Metropolis dynamics of an Ising chain with second-neighbour coupling

Each site of an infinite chain has a spin + or −. A configuration's weight has a factor 3/2 for each pair of equal neighbours and 1/3 for each equal pair at distance 2. Each site flips at the rate min(1, new weight/old weight). Bound the generator's gap Δ in equilibrium.

All bounds are rounded outwards (lower ones down, upper ones up), and the certificate's g − Σa is rounded down. The percentage width comes from the printed bounds, as does the percentage after “at least”, which is rounded down.

Minus the generator is H = Σhᵢ, where hᵢ flips site i (the dot), and is a projector times the sum g of its two rates:
context | + → − | − → + | g
++·++ | 1 | 1/4 | 5/4
++·+− −+·++ | 4/9 | 1 | 13/9
++·−+ +−·++ | 1 | 1/9 | 10/9
++·−− +−·+− −+·−+ −−·++ | 1 | 1 | 2
+−·−+ | 1 | 4/81 | 85/81
+−·−− −−·−+ | 1 | 4/9 | 13/9
−+·+− | 4/81 | 1 | 85/81
−+·−− −−·+− | 1/9 | 1 | 10/9
−−·−− | 1/4 | 1 | 5/4

Path coupling gives Δ ≥ κ if a one-site difference between two copies always heals faster, by κ, than it spreads. It spreads to a neighbour at the difference of that neighbour's two flip rates. The worst contexts, one for each net rate:
context | healing rate | spreading rates at offsets −2,−1,1,2 | net
++++·++−− | 5/4 | 5/9, 0, 5/9, 8/9 | −3/4
++−−·+−−+ | 10/9 | 8/9, 5/81, 5/36, 8/9 | −281/324
++−−·−++− | 13/9 | 8/9, 5/9, 0, 8/9 | −8/9
++++·−++− | 10/9 | 5/9, 5/9, 5/36, 8/9 | −37/36
++−−·−−++ | 5/4 | 8/9, 5/9, 5/9, 8/9 | −59/36
So it fails.

On 2 free sites (in parentheses) between fixed ones, the slowest blocks of H are
++(++,+−,−+,−−)++ (and 1 more with this spectrum): [[72,−36,−36,0], [−9,45,0,−36], [−9,0,45,−36], [0,−4,−4,8]]/36, characteristic polynomial x(4x − 5)(36x² − 125x + 90), eigenvalues 0, 1.02, 5/4, 2.45
++(++,+−,−+,−−)+− (and 3 more with this spectrum): [[52,−16,−36,0], [−36,72,0,−36], [−9,0,45,−36], [0,−4,−36,40]]/36, characteristic polynomial x(324x³ − 1881x² + 3436x − 1955), eigenvalues 0, 1.15, 1.93, 2.73
++(++,+−,−+,−−)−+ (and 3 more with this spectrum): [[117,−81,−36,0], [−9,90,0,−81], [−81,0,162,−81], [0,−81,−4,85]]/81, characteristic polynomial x(6561x³ − 36774x² + 64899x − 35350), eigenvalues 0, 1.07, 1.96, 2.58
+−(++,+−,−+,−−)+− (and 1 more with this spectrum): [[85,−4,−81,0], [−81,162,0,−81], [−9,0,18,−9], [0,−4,−81,85]]/81, characteristic polynomial x(81x − 85)(729x² − 2385x + 1790), eigenvalues 0, 85/81, 1.17, 2.11

On 3 free sites, the slowest blocks of H are
++(+++,++−,+−+,+−−,−++,−+−,−−+,−−−)+− (and 3 more with this spectrum): [[792,−144,−324,0,−324,0,0,0], [−324,792,0,−324,0,−144,0,0], [−81,0,729,−324,0,0,−324,0], [0,−36,−324,684,0,0,0,−324], [−81,0,0,0,421,−16,−324,0], [0,−324,0,0,−324,972,0,−324], [0,0,−36,0,−36,0,108,−36], [0,0,0,−324,0,−16,−324,664]]/324, eigenvalues 0, 0.779, 1.10, 1.87, 2.04, …
++(+++,++−,+−+,+−−,−++,−+−,−−+,−−−)−− (and 1 more with this spectrum): [[88,−36,−16,0,−36,0,0,0], [−36,88,0,−36,0,−16,0,0], [−36,0,108,−36,0,0,−36,0], [0,−36,−16,88,0,0,0,−36], [−9,0,0,0,49,−4,−36,0], [0,−36,0,0,−36,108,0,−36], [0,0,−4,0,−36,0,49,−9], [0,0,0,−36,0,−16,−36,88]]/36, eigenvalues 0, 0.765, 1.58, 2.27, 2.73, …

A short certificate, checked exactly, is M = 0.5{h₁,h₂} + 0.5{h₂,h₃} + {h₁,h₃} + ΣᵢΣ_P aᵢ(P) g(P) Pᵢ ≥ 0, where h = Σg(P) P, with one projector P for each context:
context | g | a₁, a₂, a₃ | g − Σa
++·++, −−·−− | 5/4 | 0.5, 0.01, 0.53 | 0.21
++·+−, −−·−+ | 13/9 | 0.85, 0.05, 0.33 | 0.214
++·−+, −−·+− | 10/9 | 0.57, 0.02, 0.31 | 0.211
++·−− | 2 | 0.9, 0.05, 0.84 | 0.21
+−·++, −+·−− | 10/9 | 0.3, 0.02, 0.58 | 0.211
+−·+−, −+·−+ | 2 | 0.9, 0.03, 0.86 | 0.21
+−·−+, −+·+− | 85/81 | 0.45, −0.05, 0.43 | 0.219
+−·−−, −+·++ | 13/9 | 0.3, 0.05, 0.88 | 0.214
−−·++ | 2 | 0.85, 0.05, 0.89 | 0.21
The anticommutators have total weight 1 at each distance up to 2, as in H², and farther terms commute and have products ≥ 0. So the translates of M add up to at most H² − 0.21H, and Δ ≥ 0.21.

The transfer matrix on ++, +−, −+, −− is [[3,6,0,0], [0,0,2,9], [9,2,0,0], [0,0,6,3]]/6. From (6x² − x + 8)(6x² − 5x − 8) = 0 its top eigenvalue is (5 + √217)/12, with left vector (1, 0.7628, 0.7628, 1) and right (1, 1.144, 1.144, 1). Unrounded, these give P(+++) = 0.081, P(++−) = 0.186, P(+−+) = 0.047, P(+−−) = 0.186, P(−++) = 0.186, P(−+−) = 0.047, P(−−+) = 0.186, P(−−−) = 0.081.

Upper bounds. A test function Σₓe^(ikx)uₓ gives Δ ≤ f/S, its Dirichlet form over its variance, per site. Below, [w] is 1 where the string w occurs and 0 elsewhere. For u = spin at k = π/2, f sums probability × rate × |change|² over one direction of each move that contributes: ++(−→+)++ 0.0300 × 1/4 × 4; ++(−→+)+− 0.00764 × 1 × 4; ++(−→+)−+ 0.103 × 1/9 × 4; ++(−→+)−− 0.0450 × 1 × 4; −+(−→+) 0.0472 × 1 × 4; +−(−→+)++ 0.103 × 1/9 × 4; +−(−→+)+− 0.0262 × 1 × 4; +−(−→+)−+ 0.0393 × 4/81 × 4; +−(−→+)−− 0.0172 × 4/9 × 4; −−(−→+)+ 0.0565 × 1 × 4; −−(−→+)−+ 0.0172 × 4/9 × 4; −−(−→+)−− 0.00751 × 1 × 4. S is the Fourier sum of the covariances at all distances, and both come from unrounded values. The best few distinct bounds from each length of string, with k the best multiple of π/2 or π/3 for each u:
u | mean | covariance at distance 0, 1, … | k | S | f | Δ ≤
spin | 0 | 1.00, 0.0679, −0.486 | π/2 | 2.82 | 0.951 | 0.338
[++] | 0.267 | 0.196, 0.00991, −0.0466 | π/2 | 0.3903 | 0.2378 | 0.610
[+++] | 0.0812 | 0.0746, 0.0181, 0.000916 | π/3 | 0.107 | 0.191 | 1.79
[++−] | 0.186 | 0.151, −0.0345, −0.0345 | π/2 | 0.319 | 0.228 | 0.715
[++−−] | 0.148 | 0.126, −0.0219, −0.0219, −0.0219 | π/2 | 0.2450 | 0.1883 | 0.769
Optimizing u on 3, 4, 5, 7, 9 sites (4, 8, 16, 64, 256 parameters, 0.4 s) gives Δ ≤ 0.323, 0.321, 0.314, 0.313, 0.313 at k = 23π/48.

Lower bounds. Let εₘ be the least nonzero level of m consecutive terms with the worst fixed boundary. Terms more than 2 apart commute, so their products are ≥ 0, and ‖h‖ ≤ 2. Squaring the block and adding its translates, as Knabe did, then gives Δ ≥ (mεₘ − 2² × 2)/(m − 2), which no length below makes positive. More flexibly, a semidefinite program makes Σᵢⱼhᵢhⱼ/(m − |i − j|) − γΣhᵢ/m + Y⊗1 − 1⊗Y ≥ 0 on the block, where Y acts on the excited states of m − 1 terms, within each class of strings that they connect. Over all translates Y cancels and only distant products are missing, so H² ≥ γH and Δ ≥ γ.
m | largest matrix | εₘ ≥ | that boundary | unknowns in Y | γ | seconds
3 | 8 | 0.7654 | ++…−− | 96 | 0.235 | 0.06
4 | 16 | 0.6904 | ++…−− | 448 | 0.265 | 0.1
5 | 32 | 0.5904 | ++…++ | 1920 | 0.291 | 2
6 | 64 | 0.5445 | ++…++ | 7936 | 0.296 | 75
7 | 128 | 0.5051 | ++…−− | – | not run | 0.2
8 | 256 | 0.4701 | ++…−− | – | not run | 0.8

What mattered at m = 5. Each version of that inequality is limited by a worst block state (uncertified), whose products at distance 0, 1, … add up to about the best γ, in units of its energy. With Y = 0 it has 25, <1, 50, <1, 25% of its energy on successive terms (averaged over degenerate states), whereas Y forces equal shares.
version | % of its energy in the leading contexts | products by distance | γ
Y = 0 | ++·−−: 15, −−·++: 15, ++·++: 14, −−·−−: 14, the rest: 42 | 1.5022, −0.0138, −1.4837, 0.0038, 0.0124 | 0.0209
no products beyond distance 2 | ++·−−: 9.9, −−·++: 9.9, ++·−+: 9.5, +−·++: 9.5, the rest: 61.2 | 1.457, −0.040, −1.156 | 0.261
full | ++·−−: 10, −−·++: 10, ++·−+: 10, +−·++: 10, the rest: 61 (100% in all before rounding) | 1.490, −0.036, −1.182, 0.004, 0.016 | 0.291

So 0.296 ≤ Δ ≤ 0.313, a width of 5.4% of the upper bound. The level ε₈ exceeds Δ by at least 50%.